From D towards DQG, one inequality at a time: dioxirane (CH₂O₂) with C–H1 at 2.2 Å, (4e, 4o)

The model geometry is C2v, with these bond lengths in Å: each C–O 1.37; O1–O2 1.47; each C–H 1.09. Angle: H1–C–O1 117°. Dihedral: H1–C–O1–O2 about −109°. From there C–H1 is set to 2.2 Å, the pieces moving rigidly. H is the Coulomb Hamiltonian of 4 electrons in the 4 natural orbitals of a ¹A′ CASSCF/def2-SVP solution, with 10 inner orbitals (6 a′, 4 a″) kept full. This finite model is defined by its integrals in double precision, and its lower bounds say nothing about the continuum.

Orbitals (Cs labels; main atomic weights):
1 (a′): σ(O1–O2); O 2p 97%
2 (a′): σ(C–H1); H1 1s 50%, C 2p 35%
3 (a′): σ*(C–H1); H1 1s 49%, C 2p 34%
4 (a″): σ*(O1–O2); O 2p 92%

The determinant Φ with occupations |2200⟩ lies at −188.2531 hartree. E is H's lowest singlet eigenvalue, in millihartree (mEh) from there, and −E will be called the correlation energy. Starting from the D lower bound, how much does each short violated inequality of type Q or G buy?

Energy bounds are rounded outwards (lower ones down, upper ones up). The gaps and percentages that follow come from the printed numbers.

⟨H⟩ is linear in the one- and two-electron density matrices (the moments), so its minimum under conditions that every state obeys is a lower bound, here certified in interval arithmetic. The minimizing moments are called the optimum. With annihilators a, occupations n = a†a and their total N, ⟨B†B⟩ ≥ 0 for any linear combination B of monomials aa (D), a†a† (Q) or a†a (G). The moments are spin-invariant, and obey the sum rules ⟨X(N − 4)⟩ = ⟨XS_z⟩ = 0 for X = 1 or a†a.

Full CI (12 ¹A′ functions) gives a state Ψ with the leading weights |2200⟩ 0.8020, |2020⟩ 0.1509, |0202⟩ 0.0387, |0022⟩ 0.0073, |1102⟩ 0.0008, |1120⟩ 0.0002 and occupations 1.907, 1.682, 0.317, 0.094. Ψ proves E ≤ −131.1047 and is numerically exact, so a lower bound's gap to that is its own slack. D gives E ≥ −639.1, a gap of 387% of the correlation energy, and DQG gives E ≥ −131.1583 (0.041%, in 0.02 s). Each step below finds a few monomials that expose a violation in the last optimum, imposes the condition on all their combinations (a small block of its matrix), and minimizes again. Progress is given as a share of the way from D to DQG. Moments are uncertified, and those of the D optimum include the occupations 1.998, 1.672, 0.330, 0.000.

Step 1. The optimum violates Q on orbital 1 [σ(O1–O2)]. For B = a†₁↑a†₁↓, B†B = (1−n₁↑)(1−n₁↓) = 1 − n₁↑ − n₁↓ + n₁↑n₁↓ has the mean 0.046 in Ψ, but −0.991 in that optimum. Then E ≥ −258.3, up by 380.8, and 75% of the way.

Step 2. The optimum violates G on orbitals 1 [σ(O1–O2)] and 2 [σ(C–H1)]. Take B₁ = a†₂↑a₁↓ and B₂ = a†₁↑a₂↓.
rounded mean of | Ψ | after step 1
B₁†B₁ = n₁↓(1−n₂↑) = n₁↓ − n₁↓n₂↑ | 0.151 | −0.010
B₂†B₂ = (1−n₁↑)n₂↓ = n₂↓ − n₁↑n₂↓ | 0.039 | −0.054
B₁†B₂ = a†₁↓a₂↑a†₁↑a₂↓ = −a†₁↑a†₁↓a₂↓a₂↑ | −0.001 | 0.827
The last column's −0.054 for B₂ is already impossible, and the cross term makes it worse. For B = B₁ − B₂, ⟨B†B⟩ = −0.010 − 0.054 − 2×0.827 = −1.718, against 0.192 in Ψ. Then E ≥ −241.3, up by 17.0, and 78% of the way.

Step 3. The optimum violates G on orbitals 1 [σ(O1–O2)] and 2 [σ(C–H1)]. Take B₁ = a†₂↑a₂↓ and B₂ = a†₁↑a₂↓.
rounded mean of | Ψ | after step 2
B₁†B₁ = (1−n₂↑)n₂↓ = n₂↓ − n₂↑n₂↓ | 0.000 | 0.039
B₂†B₂ = (1−n₁↑)n₂↓ = n₂↓ − n₁↑n₂↓ | 0.039 | 0.000
B₁†B₂ = −n₂↓a†₁↑a₂↑ | 0.004 | −0.457
For B = B₁ + B₂, the last column gives ⟨B†B⟩ = 0.039 + 0.000 − 2×0.457 = −0.875, against 0.047 in Ψ. Then E ≥ −216.7, up by 24.6, and 83% of the way.

Step 4. The optimum violates G on orbitals 1 [σ(O1–O2)], 2 [σ(C–H1)] and 3 [σ*(C–H1)]. Take B₁ = a†₁↑a₂↓ and B₂ = a†₁↑a₃↓.
rounded mean of | Ψ | after step 3
B₁†B₁ = (1−n₁↑)n₂↓ = n₂↓ − n₁↑n₂↓ | 0.039 | 0.008
B₂†B₂ = (1−n₁↑)n₃↓ = n₃↓ − n₁↑n₃↓ | 0.007 | −0.009
B₁†B₂ = (1 − n₁↑)a†₂↓a₃↓ | 0.000 | 0.147
The last column's −0.009 for B₂ is already impossible, and the cross term makes it worse. For B = B₁ − B₂, ⟨B†B⟩ = 0.008 − 0.009 − 2×0.147 = −0.295, against 0.046 in Ψ. Then E ≥ −184.1, up by 32.6, and 90% of the way.

Step 5. The optimum violates Q on orbital 2 [σ(C–H1)]. For B = a†₂↑a†₂↓, B†B = (1−n₂↑)(1−n₂↓) = 1 − n₂↑ − n₂↓ + n₂↑n₂↓ has the mean 0.158 in Ψ, but −0.089 in that optimum. Then E ≥ −181.3, up by 2.8, and 90% of the way.

Step 6. The optimum violates Q on orbitals 2 [σ(C–H1)] and 3 [σ*(C–H1)]. Take B₁ = a†₂↑a†₃↓ and B₂ = a†₂↑a†₂↓.
rounded mean of | Ψ | after step 5
B₁†B₁ = (1−n₂↑)(1−n₃↓) = 1 − n₂↑ − n₃↓ + n₂↑n₃↓ | 0.000 | 0.002
B₂†B₂ = (1−n₂↑)(1−n₂↓) = 1 − n₂↑ − n₂↓ + n₂↑n₂↓ | 0.158 | 0.000
B₁†B₂ = −(1 − n₂↑)a†₂↓a₃↓ | 0.000 | 0.129
In the last column B₂ has a mean square of about zero, which by Cauchy–Schwarz leaves no room for such a cross term. For B = B₁ − B₂, ⟨B†B⟩ = 0.002 + 0.000 − 2×0.129 = −0.256, against 0.158 in Ψ. Then E ≥ −175.7, up by 5.6, and 91% of the way.

Step 7. The optimum violates G on orbitals 1 [σ(O1–O2)], 2 [σ(C–H1)] and 3 [σ*(C–H1)]. Take B₁ = a†₂↑a₃↓ and B₂ = a†₁↑a₂↓.
rounded mean of | Ψ | after step 6
B₁†B₁ = (1−n₂↑)n₃↓ = n₃↓ − n₂↑n₃↓ | 0.158 | 0.180
B₂†B₂ = (1−n₁↑)n₂↓ = n₂↓ − n₁↑n₂↓ | 0.039 | 0.004
B₁†B₂ = a†₃↓a₂↑a†₁↑a₂↓ = −a†₁↑a†₃↓a₂↓a₂↑ | −0.002 | 0.208
In the last column the cross term's size exceeds the Cauchy–Schwarz limit √(0.180×0.004) = 0.027. For B = B₁ − B₂, ⟨B†B⟩ = 0.180 + 0.004 − 2×0.208 = −0.232, against 0.201 in Ψ. Then E ≥ −172.2, up by 3.5, and 92% of the way.

Step 8. The optimum violates Q on orbitals 1 [σ(O1–O2)] and 4 [σ*(O1–O2)]. Take B₁ = a†₄↑a†₄↓ and B₂ = a†₁↑a†₁↓.
rounded mean of | Ψ | after step 7
B₁†B₁ = (1−n₄↑)(1−n₄↓) = 1 − n₄↑ − n₄↓ + n₄↑n₄↓ | 0.953 | 0.922
B₂†B₂ = (1−n₁↑)(1−n₁↓) = 1 − n₁↑ − n₁↓ + n₁↑n₁↓ | 0.046 | 0.031
B₁†B₂ = a₄↓a₄↑a†₁↑a†₁↓ = a†₁↑a†₁↓a₄↓a₄↑ | −0.210 | −0.300
For B = B₁ + 3B₂, the last column gives ⟨B†B⟩ = 0.922 + 9×0.031 − 6×0.300 = −0.599, against 0.107 in Ψ. Then E ≥ −167.8, up by 4.4, and 93% of the way.

Step 9. The optimum violates G on orbitals 1 [σ(O1–O2)] and 2 [σ(C–H1)]. Take B₁ = a†₂↑a₁↓ and B₂ = a†₁↑a₁↓.
rounded mean of | Ψ | after step 8
B₁†B₁ = n₁↓(1−n₂↑) = n₁↓ − n₁↓n₂↑ | 0.151 | 0.119
B₂†B₂ = (1−n₁↑)n₁↓ = n₁↓ − n₁↑n₁↓ | 0.001 | −0.008
B₁†B₂ = −n₁↓a†₁↑a₂↑ | −0.004 | 0.102
The last column's −0.008 for B₂ is already impossible, and the cross term makes it worse. For B = B₁ − B₂, ⟨B†B⟩ = 0.119 − 0.008 − 2×0.102 = −0.093, against 0.160 in Ψ. Then E ≥ −164.2, up by 3.6, and 93% of the way.

Step 10. The optimum violates Q on orbitals 2 [σ(C–H1)] and 3 [σ*(C–H1)]. Take B₁ = a†₃↑a†₃↓ and B₂ = a†₂↑a†₂↓.
rounded mean of | Ψ | after step 9
B₁†B₁ = (1−n₃↑)(1−n₃↓) = 1 − n₃↑ − n₃↓ + n₃↑n₃↓ | 0.841 | 0.876
B₂†B₂ = (1−n₂↑)(1−n₂↓) = 1 − n₂↑ − n₂↓ + n₂↑n₂↓ | 0.158 | 0.091
B₁†B₂ = a₃↓a₃↑a†₂↑a†₂↓ = a†₂↑a†₂↓a₃↓a₃↑ | −0.365 | −0.393
For B = B₁ + 2B₂, the last column gives ⟨B†B⟩ = 0.876 + 4×0.091 − 4×0.393 = −0.332, against 0.013 in Ψ. Then E ≥ −157.1, up by 7.1, and 95% of the way.

Some later steps, taken in the same way:
step | type | the block's lowest eigenvalue | E ≥ | of the way | gap over −E
15 | Q | −0.020 | −133.7 | 99.5% | 2.0%
20 | G | −0.0090 | −132.9 | 99.7% | 1.4%
30 | G | −0.00028 | −131.7 | 99.9% | 0.45%
40 | G | −0.000010 | −131.7 | 99.9% | 0.45%

At step 10, withdrawing the block of step 1, 2, 3, 4, 5, 6, 7, 8, 9 or 10 would cost under 0.1, 1.1, 1.7, 9.4, under 0.1, 6.8, 2.2, 11.3, 5.7 or 7.1 mEh. After step 40, the whole matrices still have an eigenvalue of −0.0075 in Q and −0.0042 in G.